Sturmian bounds for BeH₇¹⁰⁺ as a piece of the face-centred cubic lattice

Nuclei 1–8, of charges 1, 1, 4, 1, 1, 1, 1, 1, are fixed at (0,0,2), (0,1,1), (0,2,2), (1,1,0), (1,1,2), (1,2,1), (2,0,0) and (2,2,2), in units of 0.6/√2. An electron in ℝ³, at distances r₁, …, r₈ from them, has H = −½Δ − 1/r₁ − 1/r₂ − 4/r₃ − 1/r₄ − … − 1/r₈ in atomic units. We enclose its ground energy E.

Bounds are rounded outwards (lower ones down, upper ones up), and the ratios Mv/v up for E's lower bound and down for its upper one. Gaps and percentages of −E come from the printed bounds.

The point group Cs makes the sites within {1,8} and {2,6} equivalent. The table gives the distances Rᵢⱼ, the potential of the other charges Zⱼ, and ⟨H⟩ (rounded up) in each nucleus's own 1s orbital. Distances, overlaps and matrices are shown rounded, but used unrounded.
site | to 1 | to 2 | to 3 | to 4 | to 5 | to 6 | to 7 | to 8 | Σ Zⱼ/Rᵢⱼ | 1s energy
1 | 0 | 0.6 | 0.849 | 1.04 | 0.6 | 1.04 | 1.2 | 1.2 | 11.6 | −8.11
2 | 0.6 | 0 | 0.6 | 0.6 | 0.6 | 0.6 | 1.04 | 1.04 | 15.3 | −8.84
3 | 0.849 | 0.6 | 0 | 1.04 | 0.6 | 0.6 | 1.47 | 0.849 | 9.00 | −16.8
4 | 1.04 | 0.6 | 1.04 | 0 | 0.849 | 0.6 | 0.6 | 1.04 | 12.0 | −8.17
5 | 0.6 | 0.6 | 0.6 | 0.849 | 0 | 0.6 | 1.04 | 0.6 | 15.5 | −8.90
7 | 1.2 | 1.04 | 1.47 | 0.6 | 1.04 | 1.04 | 0 | 1.2 | 8.94 | −7.21
Site 3 gives E ≤ −16.8, and merging all 11 units of charge gives E ≥ −60.5.

In the inner product of −½Δ + k²/2, k/rᵢ = Σₙ Pᵢₙ/n, where Pᵢₙ projects on the n² Sturmians of shell n about site i (hydrogen orbitals, all with exponent k). So H ≥ −k²/2 exactly when K = Σ ZᵢPᵢₙ/n is at most k (Birman–Schwinger). Past shell N, replacing 1/n by 1/(N+1) raises K and gives a lower bound on E, while replacing it by 0 gives an upper bound. As Σₙ Pᵢₙ = 1, either leaves a finite matrix.

For N = 1, K ≤ 5.5 + ½Σ ZᵢPᵢ₁, and that sum's nonzero eigenvalues are those of Mᵢⱼ = S(Rᵢⱼ)Zⱼ, with the overlap S(R) = (1+kR)e^(−kR). For a positive v, the top one lies between the least and greatest (Mv)ᵢ/vᵢ (Collatz–Wielandt). At k = 7.6, S(0.6) = 0.058, S(0.849) = 0.012, S(1.04) = 0.0033, S(1.2) = 0.0011 and the rest are under 0.0005. Here are M, with its columns summed over equivalent sites, and a v:
M | 1,8 | 2,6 | 3 | 4 | 5 | 7 | v | Mv/v
1 | 1.001 | 0.061 | 0.047 | 0.003 | 0.058 | 0.001 | 1 | 1.220
2 | 0.061 | 1.058 | 0.233 | 0.058 | 0.058 | 0.003 | 1 | 1.705
3 | 0.024 | 0.116 | 4 | 0.003 | 0.058 | <0.001 | 2 | 4.101
4 | 0.007 | 0.116 | 0.013 | 1 | 0.012 | 0.058 | 1 | 1.220
5 | 0.116 | 0.116 | 0.233 | 0.012 | 1 | 0.003 | 1 | 1.714
7 | 0.002 | 0.007 | 0.001 | 0.058 | 0.003 | 1 | 1 | 1.072
So K ≤ 5.5 + 4.101/2 ≤ 7.6, and E ≥ −28.88.
For the upper bound, K ≥ Σ ZᵢPᵢ₁. At k = 4.3, S(0.6) = 0.271, S(0.849) = 0.121, S(1.04) = 0.063, S(1.2) = 0.035 and S(1.47) = 0.013. Here are M, with its columns summed over equivalent sites, and a v:
M | 1,8 | 2,6 | 3 | 4 | 5 | 7 | v | Mv/v
1 | 1.035 | 0.334 | 0.484 | 0.063 | 0.271 | 0.035 | 1 | 4.665
2 | 0.334 | 1.271 | 1.085 | 0.271 | 0.271 | 0.063 | 2 | 4.422
3 | 0.242 | 0.543 | 4 | 0.063 | 0.271 | 0.013 | 5 | 4.373
4 | 0.125 | 0.543 | 0.251 | 1 | 0.121 | 0.271 | 0 | –
5 | 0.543 | 0.543 | 1.085 | 0.121 | 1 | 0.063 | 2 | 4.526
7 | 0.071 | 0.125 | 0.053 | 0.271 | 0.063 | 1 | 0 | –
So K reaches 4.373 ≥ 4.3, and E ≤ −9.245.

More shells, with k tuned, give these bounds in interval arithmetic. Only functions invariant under Cs are needed, as the ground state is positive.
N | functions | tail 11/(N+1) | lower | upper | gap/(−E) | time
1 | 6 | 11/2 | −28.2 | −9.5 | 108% | 20 ms
2 | 26 | 11/3 | −20.9 | −13.0 | 45% | 20 ms
3 | 68 | 11/4 | −18.7 | −15.4 | 19% | 30 ms
4 | 140 | 11/5 | −18.1 | −16.4 | 9.8% | 40 ms
6 | 406 | 11/7 | −17.65 | −17.14 | 2.9% | 0.1 s
8 | 888 | 11/9 | −17.55 | −17.31 | 1.4% | 0.6 s
10 | 1650 | 1 | −17.51 | −17.37 | 0.81% | 2.6 s
From N = 6 to 10 the gap falls like N^−2.5. The upper bound passes site 3's −16.8 by N = 6. An uncertified Ritz calculation in 398 Gaussians gives −17.46.

A cut only misprices the weight beyond it. Here, uncertified, are the N = 10 trial state's weights ⟨Pᵢₙ⟩ in percent, the Gaussians' ⟨1/rᵢ⟩ = −∂E/∂Zᵢ, and the same derivative of the N = 2 lower bound.
site | n=1 | 2 | 3 | 4 | 5 | 6 | 7 | n>7 | ⟨1/rᵢ⟩ | at N=2
1 | 2.1 | 13.8 | 33.7 | 28.5 | 8.3 | 4.4 | 2.1 | 7.1 | 1.29 | 2.01
2 | 12.2 | 36.6 | 33.3 | 7.9 | 3.5 | 1.6 | 1.2 | 3.7 | 1.89 | 2.24
3 | 76.3 | 19.5 | 3.9 | 0.2 | <0.1 | <0.1 | <0.1 | 0.1 | 3.77 | 5.81
4 | 1.2 | 8.0 | 24.0 | 30.7 | 15.7 | 6.0 | 4.0 | 10.4 | 1.11 | 1.98
5 | 13.1 | 37.6 | 31.9 | 7.2 | 3.7 | 1.6 | 1.2 | 3.7 | 1.92 | 2.25
7 | 0.1 | 0.8 | 5.1 | 16.3 | 25.9 | 19.9 | 9.2 | 22.7 | 0.760 | 1.96
So ⟨−½Δ⟩ ≈ −17.46 + 2×1.29 + 2×1.89 + 4×3.77 + 1.11 + 1.92 + 0.760 ≈ 7.8. Cutting only some sites from 8 shells to 2 drops the lower bound from −17.55 to −18.25 for {7} (4.0% of −E), −18.23 for {1,8} (3.9%), −17.99 for {4} (2.5%), −17.86 for {2,6} (1.8%), −17.69 for {5} (0.81%) and −17.56 for {3} (0.058%).

Taking one nucleus away, with the others fixed, releases its repulsion less the rise in E:
removed | N | new E | repulsion lost | net energy released
1 | 7 | [−16.32, −15.99] | [11.63, 11.64] | [10.11, 10.59]
2 | 7 | [−15.78, −15.42] | [15.25, 15.26] | [13.16, 13.67]
3 | 9 | [−8.4213, −8.4156] | [35.99, 36.00] | [26.89, 27.06]
4 | 9 | [−16.43, −16.27] | [11.95, 11.96] | [10.71, 11.02]
5 | 9 | [−15.69, −15.49] | [15.47, 15.48] | [13.45, 13.80]
7 | 9 | [−16.75, −16.63] | [8.94, 8.95] | [8.06, 8.33]
Losing nucleus 3 provably releases most among these.